Searching for the best lower bound from a fixed number of operators: the π electrons of formyl chloride

Formyl chloride (CHClO, SMILES O=CCl). Bond lengths in Å: O–C 1.18. We keep 4 electrons in 3 localized RHF/6-31G orbitals, and freeze the other 28. Filled in the mean field: 1 = π(O–C), 2 = p(Cl). Empty: 3 = π*(O–C).

Let a_p and b_p remove an up and a down electron from orbital p, and E_pq = a_p†a_q + b_p†b_q. Then H = Σ h_pq E_pq + ½ Σ (pq|rs) (E_pq E_rs − δ_qr E_ps) is defined by these rounded integrals, with h_pq = h_qp and (pq|rs) = (qp|rs) = (rs|pq). Any others are set to zero. That can drop small repulsion integrals, apart from their mean field, which we add to h. With that and the rounding, this H is only a model of the active space. Energies are in millihartree.
h11 = −1623, h22 = −1469, h33 = −1255, h12 = −43, h13 = −18, h23 = 28
(11|11) = 578, (11|22) = 229, (11|33) = 530, (22|22) = 512, (22|33) = 267, (33|33) = 549
(12|12) = 6, (13|13) = 166, (23|23) = 23
(11|12) = −13, (11|13) = 90, (11|23) = −55, (22|12) = 4, (22|13) = −36, (22|23) = 53, (33|12) = 2, (33|13) = 3, (33|23) = −51
(12|13) = −28, (13|23) = −5

E₀ is the lowest energy of this finite-basis H for 4 electrons with total spin 0. ⟨H⟩ is linear in the moments γ_pq = ⟨E_pq⟩ and Γ(pq|rs) = ⟨E_pq E_rs⟩ − δ_qr γ_ps, the spin-free one- and two-electron reduced density matrices (RDMs). As H is real, we can take the state to be real, with γ_pq = γ_qp and Γ(pq|rs) = Γ(rs|pq) = Γ(qp|sr). Minimizing ⟨H⟩ over all values of the moments that meet a chosen set of necessary conditions is a semidefinite program, and gives a lower bound (the variational 2-RDM method, or bootstrap).

Our operators are the excitations E_pq, the triplet excitations M_pq = √6 b_p†a_q, the singlet pairs S_pq = b_q a_p + b_p a_q, the triplet pairs T_pq = √6 a_q a_p, the hole pairs S† and T†, and c_p = √2 a_p and c†. The square roots only clear fractions. Averaging a state over all directions of its spin leaves γ and Γ unchanged, so we always do so, for trial states too. Then γ and Γ determine the averages of our operators' products. Normal ordering gives
⟨E_pq†E_rs⟩ = δ_pr γ_qs + Γ(qp|rs)
⟨M_pq†M_rs⟩ = 3δ_pr γ_qs − Γ(qp|rs) − 2Γ(qs|rp)
⟨S_pq†S_rs⟩ = Γ(pr|qs) + Γ(ps|qr)
For holes, add 2δ_pq w_rs + 2δ_rs w_pq − δ_ps w_rq − δ_rq w_ps to each Γ(pq|rs), where w = δ − γ.

The N-representability conditions that we impose are:
- Sum rules, two for the number of electrons and one for the total spin: R = Σ γ_pp − 4, R_pq = Σ_r Γ(pq|rr) − 3γ_pq and V_pq = Σ_r Γ(pr|rq) are zero.
- Box bounds: 0 ≤ γ_pp ≤ 2, 0 ≤ Γ(pp|qq) ≤ 4, and any other γ is within ±1 and Γ within ±2.
- ⟨A†A⟩ ≥ 0 for each single operator A above.
- The square O†O has ⟨O†O⟩ ≥ 0 for every real combination O of the operators in a chosen basis, so that their moment matrix ⟨A†B⟩ is positive semidefinite. It has a block for each type of operator, and the constant 1 counts as type E. Complete blocks give the P (S, T), Q (S†, T†) and G (E, M) conditions. With only two holes, Q alone would already be exact.

This H is small enough to diagonalize, so we do that first. To make a trial state, we take the main kets of the exact lowest state, and optimize and round their amplitudes. This trial state, which we don't normalize, gives an upper bound. In its kets, pq creates the singlet pair a_p†b_q† + a_q†b_p†, and pp creates a_p†b_p†.
ψ = 200|11 22⟩ − 40|22 33⟩ − 6|13 22⟩ − 3|11 33⟩ − 3|12 33⟩ + 2|11 23⟩
Its energy is U ≈ −4223.956, and its correlation energy, counted from its first ket, is 34. The orbitals hold 1.92, 2.00 and 0.08 electrons. By the gap we mean U minus the lower bound, and by a gain or loss a rise or fall of the lower bound. We also solve with complete blocks beforehand, and use that bound and E₀ to judge our progress and decide when to stop.

We start with an empty basis. The bound is then −5955.

We may add 9 operators, and want the smallest gap. We first choose them greedily. At each step we look for single operators or small groups that would rule out the current minimizer, and shortlist them, mainly by cheap estimates that use ψ. We try each candidate by solving again, and keep the one that raises the bound most per operator. Those that we show or work through are picked afterwards: the winner, and a sample that favours large gains and violations. Choices are made before rounding, and ties or very near ties are broken arbitrarily. Gains, losses and computed bounds follow from the rounded gaps, so a very small gain or loss shows as zero. Moments, matrix entries, weights and other diagnostics are each rounded from unrounded values, so they can disagree in the last digits, or show as zero when small. Numbers are computed in floating point unless they are called proved. Proved bounds are rounded outwards, and the windows between them come from the printed numbers, as do percentages. By the minimizer we mean the optimal moments, taken near their analytic centre if they aren't unique.

The dual solution is a certificate: it writes ⟨H⟩ as the bound plus nonnegative terms, such as weighted squares. A term's slack is its value in ψ, so the slacks add up to the gap and show where the bound, or ψ, falls short. In a tight certificate, an operator's square can therefore have a large weight only if the operator nearly annihilates ψ. A certificate's split into squares isn't unique, so squares that we quote in different places can come from different splits.

Step 1. The gap is 1731. We try 22 candidates, and show 12.
Terms with most slack, taking at most one from each block: 181(2 + Γ(22|23)) has 365; 168(2 + Γ(11|13)) has 326; 166(2 + Γ(13|13)) has 268.
(a) The minimizer has Γ(22|23) = −2 (0.02 in ψ; coefficient 106 in ⟨H⟩, counting every term with this moment), γ23 = 0.67 (0.02 in ψ; coefficient 56 in ⟨H⟩), γ22 = 2, γ33 = 0, Γ(22|22) = 2, Γ(22|33) = 0 and Γ(23|32) = 0. For O = M22 − M23,
⟨O†O⟩ = [3γ22 − 3Γ(22|22)] + [3γ33 − 2Γ(22|33) − Γ(23|32)] − 2[3γ23 − 3Γ(22|23)] = 0.00 + 0.00 − 16.02 = −16.02, against less than 0.1 in ψ.
Adding M22 and M23 would constrain Γ(22|23), whose box-bound term has slack 365. They gain 471.
(b) The minimizer has Γ(23|33) = 2 (0.00 in ψ; coefficient −102 in ⟨H⟩) and Γ(13|33) = 2 (0.01 in ψ; coefficient 6 in ⟨H⟩). For A = M33, B = M13 and C = M23,
⟨A†A⟩ = 3γ33 − 3Γ(33|33) = 0
⟨A†B⟩ = −3Γ(13|33) = −6, ⟨B†B⟩ = 3γ33 − 2Γ(11|33) − Γ(13|31) = 0
⟨A†C⟩ = −3Γ(23|33) = −6, ⟨B†C⟩ = −2Γ(12|33) − Γ(13|32) = −3, ⟨C†C⟩ = 3γ33 − 2Γ(22|33) − Γ(23|32) = 0
So O = A + 0.8B + 0.8C has ⟨O†O⟩ = −23, against 0.1 in ψ.
Adding M13, M23 and M33 would constrain Γ(23|33), Γ(12|33) and Γ(13|33), whose box-bound terms have slack 55 + 28 + 12 = 95. They gain 81.
(c) For O = M22 − 0.6 M32,
⟨O†O⟩ = [3γ22 − 3Γ(22|22)] + 0.36[3γ22 − 2Γ(22|33) − Γ(23|32)] + 3.6Γ(22|23) = 0.00 + 2.16 − 7.20 = −5.04, against 2.1 in ψ.
Adding M22 and M32 would constrain Γ(22|23), whose box-bound term has slack 365. They gain 344.
Gains from other candidates: E13 and E31 → 282; M11 and M13 → 360; M21 and M22 → 48; M23 and M33 → 55; S11, S23 and S33 → 462; S11 and S33 → 298; S22 and S23 → 344; S11† and S13† → 360; S22† and S23† → 471.
We keep M22 and M23. Since M23 puts an electron into the nearly full p(Cl), it nearly annihilates ψ, and its square averages to only 0.0026 there. The new certificate has M23 in the square of M23 − 0.74 M22, with weight 50.

In tables, O combines the new operators, and perhaps some already in the basis, so that its square has a negative average at the minimizer.

Step 2. The gap is 1260. We try 22 candidates, and show 7.
The off-diagonal moments that lower the minimizer's energy most, relative to ψ, are Γ(11|13) = −2 (−0.06 in ψ; coefficient 180 in ⟨H⟩), Γ(13|13) = −2 (−0.38 in ψ; coefficient 166 in ⟨H⟩) and Γ(11|23) = 2 (0.04 in ψ; coefficient −110 in ⟨H⟩).
The minimizer has Γ(12|31) = 2 (−0.02 in ψ; coefficient −56 in ⟨H⟩), Γ(11|23) = 2 (0.04 in ψ; coefficient −110 in ⟨H⟩), γ11 = 2, γ33 = 0, Γ(11|11) = 2, Γ(22|33) = 0 and Γ(23|32) = 0. For O = M11 + M23,
⟨O†O⟩ = [3γ11 − 3Γ(11|11)] + [3γ33 − 2Γ(22|33) − Γ(23|32)] − 2[Γ(11|23) + 2Γ(12|31)] = 0.00 + 0.00 − 12.00 = −12.00, against less than 0.1 in ψ.
Adding M11 would constrain Γ(12|31) and Γ(11|23), whose box-bound terms have slack 68 + 35 = 103. It gains 126.
Other candidates:
add | O | ⟨O†O⟩ | in ψ | gain
M11, M13, M33 | M13 − 0.8 M11 + 0.6 M33 | −20 | 0.1 | 656
M11, M21 | M11 + M21 | −12 | <0.1 | 362
M21 | M21 − M22 | −12 | <0.1 | 216
S11, S13 | S13 + 0.6 S11 | −3.4 | 1.2 | 315
S11†, S12†, S13† | S13† + 0.9 S11† − 0.7 S12† | −18 | 0.1 | 520
S11†, S33† | S11† + 0.6 S33† | −3.4 | 0.61 | 300
We keep M11, M13 and M33.

Step 3. The gap is 604. We try 22 candidates, and show 8.
(a) The minimizer has Γ(13|23) = 2 (0.03 in ψ; coefficient −10 in ⟨H⟩) and Γ(13|13) = −2 (−0.38 in ψ; coefficient 166 in ⟨H⟩). For A = M13, B = M31 and C = M32,
⟨A†A⟩ = 3γ33 − 2Γ(11|33) − Γ(13|31) = 0
⟨A†B⟩ = −3Γ(13|13) = 6, ⟨B†B⟩ = 3γ11 − 2Γ(11|33) − Γ(13|31) = 6
⟨A†C⟩ = −3Γ(13|23) = −6, ⟨B†C⟩ = 3γ12 − 2Γ(12|33) − Γ(13|32) = 3, ⟨C†C⟩ = 3γ22 − 2Γ(22|33) − Γ(23|32) = 6
So O = A − 0.6B + 0.6C has ⟨O†O⟩ = −12, against 2.9 in ψ.
Adding M31 and M32 would constrain Γ(13|13), Γ(23|23), γ12, Γ(13|23) and 3 more, whose box-bound terms have slack 268 + 45 + 33 + 20 + 14 = 380. They gain 368, and separately they gain 318 and 67.
(b) The minimizer has Γ(13|13) = −2 (−0.38 in ψ; coefficient 166 in ⟨H⟩), Γ(11|11) = 2 and Γ(33|33) = 0. For O = S33 + 0.6 S11,
⟨O†O⟩ = 2Γ(33|33) + 0.72Γ(11|11) + 2.4Γ(13|13) = 0.00 + 1.44 − 4.80 = −3.36, against 0.62 in ψ.
Adding S11 and S33 would constrain Γ(13|13), whose box-bound term has slack 268. They gain 247.
(c) The minimizer has Γ(13|23) = 2 (0.03 in ψ; coefficient −10 in ⟨H⟩) and Γ(23|23) = −2 (−0.03 in ψ; coefficient 23 in ⟨H⟩). For A = M13, B = M23 and C = M32,
⟨A†A⟩ = 3γ33 − 2Γ(11|33) − Γ(13|31) = 0
⟨A†B⟩ = −2Γ(12|33) − Γ(13|32) = 0, ⟨B†B⟩ = 3γ33 − 2Γ(22|33) − Γ(23|32) = 0
⟨A†C⟩ = −3Γ(13|23) = −6, ⟨B†C⟩ = −3Γ(23|23) = 6, ⟨C†C⟩ = 3γ22 − 2Γ(22|33) − Γ(23|32) = 6
So O = A − B + C has ⟨O†O⟩ = −18, against 5.7 in ψ.
Adding M32 would constrain Γ(23|23), Γ(13|23), Γ(11|23) and γ23, whose box-bound terms have slack 45 + 20 + 1 + 1 = 67. It gains 67.
Gains from other candidates: E11 and E12 → 94; E13 and E31 → 277; M21 → 226; M31 → 318; S11 and S23 → 108.
We keep M31, which moves an electron from π(O–C) to π*(O–C) and flips its spin. To see why M13 and M31 go together, note that M13|22 33⟩ = −M31|11 22⟩. These kets have amplitudes −40 and 200 in ψ, so they cancel in M13 − 0.2 M31. Its square averages to 0.0013 in ψ, against 0.23 for M13 alone. The new certificate has M31 in the square of M13 − 0.38 M11 − 0.38 M33 − 0.2 M31 + …, with weight 137, and its cross terms with M31 supply all of the coefficient 166 of Γ(13|13) in ⟨H⟩.

Step 4. The gap is 285.6. We try 22 candidates.
Terms with most slack: 56(2 − Γ(12|13)) has 112; 34(2 − Γ(11|12)) has 68.
Off the diagonal, the energy is lowered most by Γ(11|23) = 2 (0.04 in ψ; coefficient −110 in ⟨H⟩), Γ(12|13) = 2 (0.00 in ψ; coefficient −56 in ⟨H⟩) and γ12 = 1 (0.01 in ψ; coefficient −86 in ⟨H⟩).
As a check, we then solve for each operator not yet in block M, with these gains: M12 → 202.3; M21 → 226.9; M32 → 50.0.
The best of these is also the best of our candidates. We keep M21, which moves an electron from π(O–C) to p(Cl) and flips its spin. Since M21 puts an electron into the nearly full p(Cl), it nearly annihilates ψ, and its square averages to only 0.0019 there. The new certificate has M21 in the square of M21 + 0.64 M23 + 0.2 M13 − 0.16 M33 + …, with weight 47, and its cross terms with M21 supply all of the coefficient −56 of Γ(12|13) in ⟨H⟩.

Step 5. The gap is 58.7. We try 15 candidates, and show 6.
Terms with most slack: 23(2 + Γ(23|23)) has 45; 6.0(2 + Γ(12|12)) has 12.
(a) The minimizer has Γ(12|12) = −2 (0.01 in ψ; coefficient 6 in ⟨H⟩), γ11 = 1.92, γ22 = 1.99, Γ(11|22) = 3.82 and Γ(12|21) = −1.90. For O = M12 − M21,
⟨O†O⟩ = [3γ22 − 2Γ(11|22) − Γ(12|21)] + [3γ11 − 2Γ(11|22) − Γ(12|21)] + 6Γ(12|12) = 0.23 + 0.02 − 12.00 = −11.75, against 0.3 in ψ.
Adding M12 would constrain Γ(12|12), whose box-bound term has slack 12. It gains 12.3.
(b) For O = E12 + E21,
⟨O†O⟩ = [γ22 + Γ(12|21)] + [γ11 + Γ(12|21)] + 2Γ(12|12) = 0.09 + 0.02 − 4.00 = −3.89, against 0.09 in ψ.
Adding E12 and E21 would constrain Γ(12|12), whose box-bound term has slack 12. They gain 11.7.
Gains from other candidates: E23 and E32 → 39.3; M32 → 45.6; S22 and S33 → 35.5; S22† and S33† → 45.2.
We keep M32, which moves an electron from p(Cl) to π*(O–C) and flips its spin.

Step 6. The gap is 13.07. We try 1 candidate.
Terms with most slack: 6.0(2 + Γ(12|12)) has 12.0.
The minimizer has Γ(12|12) = −2 (0.01 in ψ; coefficient 6 in ⟨H⟩), γ11 = 1.92, γ22 = 1.98, Γ(11|22) = 3.81 and Γ(12|21) = −1.88. For O = M12 − M21,
⟨O†O⟩ = [3γ22 − 2Γ(11|22) − Γ(12|21)] + [3γ11 − 2Γ(11|22) − Γ(12|21)] + 6Γ(12|12) = 0.20 + 0.02 − 12.00 = −11.78, against 0.3 in ψ.
Adding M12 would constrain Γ(12|12), whose box-bound term has slack 12.0. It gains 12.45.
We keep M12, which moves an electron from p(Cl) to π(O–C) and flips its spin. The new certificate has M12 in the square of M13 + 0.67 M33 − 0.37 M11 − 0.14 M21 + 0.09 M12 + …, with weight 80, and its cross terms with M12 supply all of the coefficient 6 of Γ(12|12) in ⟨H⟩.

With 9 operators added, the bound is −4224.571 and the gap is 0.615.

Later choices can make earlier ones redundant, so we next try swaps. We take out each of the added operators in turn, try up to 20 likely others in its place, and list the best of them. For up to seven rounds we make the best swap, unless it gains very little. After the first round, a table may show only the best swap and a random sample of the others.

Swap 1. The gap is 0.615.
take out | gap without it | put in | gap then
M11 | 0.615 | – | –
M12 | 13.07 | – | –
M13 | 400 | – | –
M21 | 36.9 | – | –
M22 | 0.615 | – | –
M23 | 203.5 | – | –
M31 | 298.7 | – | –
M32 | 46.4 | – | –
M33 | 0.615 | – | –
These swaps would gain very little, if anything, so we stop.

A greedy search favours the blocks that it has already opened. So for each block that lacks more than 3 operators at the start, we also try filling it first, and using the others only once it stops gaining. In both stages we undo any last steps that gain little per operator. These are the operators picked, with the gap after each:
Block E first: E13 and E31 → 1449; E11 and E12 → 923; E22, E23 and E32 → 139.7; the constant → 39.9; E21 → 20.82.
Block M first: we end with the same operators as the greedy search.
Block S first: S22 and S23 → 1387; S11 and S33 → 928; S13 → 624; S12 → 151.2; M11 and M21 → 113.2; M23 → 88.9.
Block S† first: S22† and S23† → 1260; S12† → 1044; S13† → 898; S11† → 366; S33† → 0.009.
We also try a beam search, with a tighter shortlist. It extends each basis by only its most promising candidates, and keeps the best four such bases of each size, counting those with equal gaps as one. It picks these, with the gap after each: M11 and M13 → 1371; M31 → 1071; M21, M22 and M23 → 58.7; M32 → 13.07; M12 → 0.615.

We can also work downwards, by completing blocks and then repeatedly dropping the new operators that the certificate needs least, until few enough are left:
blocks completed | new operators | gap with them all | left after pruning | gap
all | 43 | 0.009 | M31, M32, M33, S11†, S12†, S13†, S22†, S23†, S33† | 0.009
We also try completing block E, but even that doesn't beat the greedy choice, so we don't prune it.

The best choice that we kept is S11†, S12†, S13†, S22†, S23† and S33†, with a gap of 0.009 against the greedy 0.615. It has 0 operators in common with the greedy choice.

Completing every block, which gives all of P, Q and G, would leave a gap of 0.009. Adding the T1 and T2 conditions as well, ⟨O†O + OO†⟩ ≥ 0 for every cubic O, would leave 0.009.

For a proof in whole numbers, we take the conditions that we chose, and leave out operators or split blocks wherever that loses little. We then search for whole numbers near their sum-of-squares certificate for 20⟨H⟩, by lattice reduction and simulated annealing, having found nothing good enough for 10⟨H⟩. Each Gram matrix Z below is given by its lower triangle. It is positive semidefinite, since in Gaussian elimination every pivot is positive, and so Σ Z_AB ⟨A†B⟩ ≥ 0.

S12†: 8110
S22†: 470 6915
S13†: −310 0 5790
S23†: −390 1050 400 4680
S11†: 300 30 870 −280 4295
S33†: −50 115 0 10 830 170
Pivots: 8110, 6888, 5778, 4469, 4126, 0.19

Sum rules: −450 R + 310 R11 − 720 R12 − 660 R13 − 3840 R22 − 1580 R23 + 4500 R33 − 3120 V11 − 1000 V12 + 780 V13 − 4870 V22 − 500 V23 + 650 V33
Subtract the averages of all these from 20⟨H⟩. For example, these coefficients of 20⟨H⟩ split as follows:
Γ(11|13): 3600 = 3480 (S†) + 120 (sum rules)
Γ(11|23): −2200 = −620 (S†) − 1580 (sum rules)
Γ(12|21): 120 = 8110 (S†) − 7990 (sum rules)
Γ(13|13): 3320 = 3320 (S†)
Γ(13|22): −1440 = −780 (S†) − 660 (sum rules)
Every moment cancels, and the remainder is −84480.
So E₀ ≥ −84480/20. The computed bound was −4223.965, so this shorter proof gives up 0.035.

With the trial state, we have proved −4224.000 ≤ E₀ ≤ −4223.955, a window of 0.045, or 0.13% of ψ's correlation energy. Our earlier diagonalization gave E₀ ≈ −4223.964, so the lower bound is off by 0.036 and the upper by 0.009.